Making a bootstrap see the offset charge of a loop of three Josephson junctions

Superconducting islands 1 and 2 and the ground, 0, are joined by the junctions 1–0 (area 0.75), 1–2 (area 0.5, flux phase π) and 2–0 (area 0.5). A junction of the default area, 1, has capacitance C and Josephson energy 1, in units of e²/2C. H = 4(n − g)ᵀc⁻¹(n − g) + V, where c is the capacitance matrix in units of C, nⱼ = −i ∂/∂φⱼ counts Cooper pairs, with no cut-off, the offset charges are g = (0.5, 0.5), and
  V = −0.75 cos φ₁ − 0.5 cos φ₂ + 0.5 cos(φ₁ − φ₂).
Bound the ground energy E₀.

Bounds, including those on the charging energy, ε and the shift, are rounded outwards (lower ones down, upper ones up). Gaps and percentages come from the printed numbers.

Here c = [1.25, −0.5; −0.5, 1], so the charging energy at g = 0 is 4n₁² + 4n₁n₂ + 5n₂². With the offsets it is 4n₁² + 4n₁n₂ + 5n₂² − 6n₁ − 7n₂ + 3.25. With uⱼ = exp(iφⱼ), n − g has the same commutators as n, so squares alone can't prove more than the ground energy at g = 0. But charges are integers, which makes each of these products P nonnegative:
  n₁(n₁ − 1), n₂(n₂ − 1), (n₁ + n₂ − 1)(n₁ + n₂ − 2), (n₁ − n₂)(n₁ − n₂ − 1)

Subtracting
  1.5n₁(n₁ − 1) + 3.1n₂(n₂ − 1)
leaves the charging energy 2.5n₁² + 4n₁n₂ + 1.9n₂² − 4.5n₁ − 3.9n₂ + 3.25, which is at least 1.15 for all real n. Its offset can only raise the energy, so E₀ ≥ 1.15 + min ε, where ε is the local energy of any exp F under 2.5n₁² + 4n₁n₂ + 1.9n₂² + V. Take
  F = 0.24 cos φ₁ + 0.18 cos φ₂ − 0.48 cos(φ₁ − φ₂)
  ∂₁F = −0.24 sin φ₁ + 0.48 sin(φ₁ − φ₂)
  ∂₂F = −0.18 sin φ₂ − 0.48 sin(φ₁ − φ₂)
  ε = −0.14886 − 0.15864 cos φ₁ − 0.1004 cos φ₂ + 0.072 cos 2φ₁ + 0.0864 cos(φ₁ + φ₂) + 0.2216 cos(φ₁ − φ₂) + 0.03078 cos 2φ₂ − 0.0576 cos(2φ₁ − φ₂) + 0.00864 cos(φ₁ − 2φ₂) + 0.04608 cos(2φ₁ − 2φ₂)
A sum of squares proves ε ≥ −0.38, so E₀ ≥ 0.77. On the charge states (−1, 1), (0, 1), (1, 0), (1, 1), (2, 0),
  H = [7.25, −0.375, 0, 0, 0; −0.375, 1.25, 0.25, −0.375, 0; 0, 0.25, 1.25, −0.25, −0.375; 0, −0.375, −0.25, 3.25, 0.25; 0, 0, −0.375, 0.25, 7.25],
and the vector (0.06, 1, −0.91, 0.07, −0.06) gives E₀ ≤ 0.973.

Level L imposes ⟨O†O⟩ ≥ 0 on products of up to L of V's exponentials, or up to L − 1 and one charge, and ⟨O†PO⟩ ≥ 0 on products of up to L − 1. The duals are checked exactly. The gap is the distance to the best upper bound, relative to the shift E₀(g) − E₀(0) ≈ 1.06.

L | free moments | lower bound without P | with P | gap | seconds
1 | 20 | −0.19 | 0.79 | 0.16 | 0.03
2 | 98 | −0.10747 | 0.95655 | 8.3×10⁻⁴ | 0.4
3 | 248 | −0.1069657 | 0.9574209 | 3.8×10⁻⁶ | 7

A trial state with all |nⱼ| ≤ 15 gives E₀ ≤ 0.9574249. At g = 0, the last bound without P and a similar trial state put E₀(0) in [−0.1069657, −0.1069633], so the shift lies in [1.0643842, 1.0643906].

kept at level 2 (selected cases) | lower bound | part of the full gain
no P | −0.108 | 0%
only ⟨P⟩ ≥ 0 | 0.870 | 91.9%
only single islands' P | 0.956 | 100%
only P = n₁(n₁ − 1) | 0.506 | 57.7%
only P = n₂(n₂ − 1) | 0.783 | 83.7%
only P = (n₁ + n₂ − 1)(n₁ + n₂ − 2) | −0.108 | 0%
everything | 0.956 | 100%

The last optimum without P has ⟨n⟩ = g, and its least ⟨P⟩ is ⟨n₂(n₂ − 1)⟩ = −0.24, which no integer charge allows.

As the first offset varies, with the products P shifted to follow it:

g₁ | E₀, from level 2 and a trial state
0 | [0.95655, 0.95743]
0.1 | [0.9081, 0.9096]
0.2 | [0.8558, 0.8575]
0.3 | [0.8558, 0.8575]
0.4 | [0.9081, 0.9096]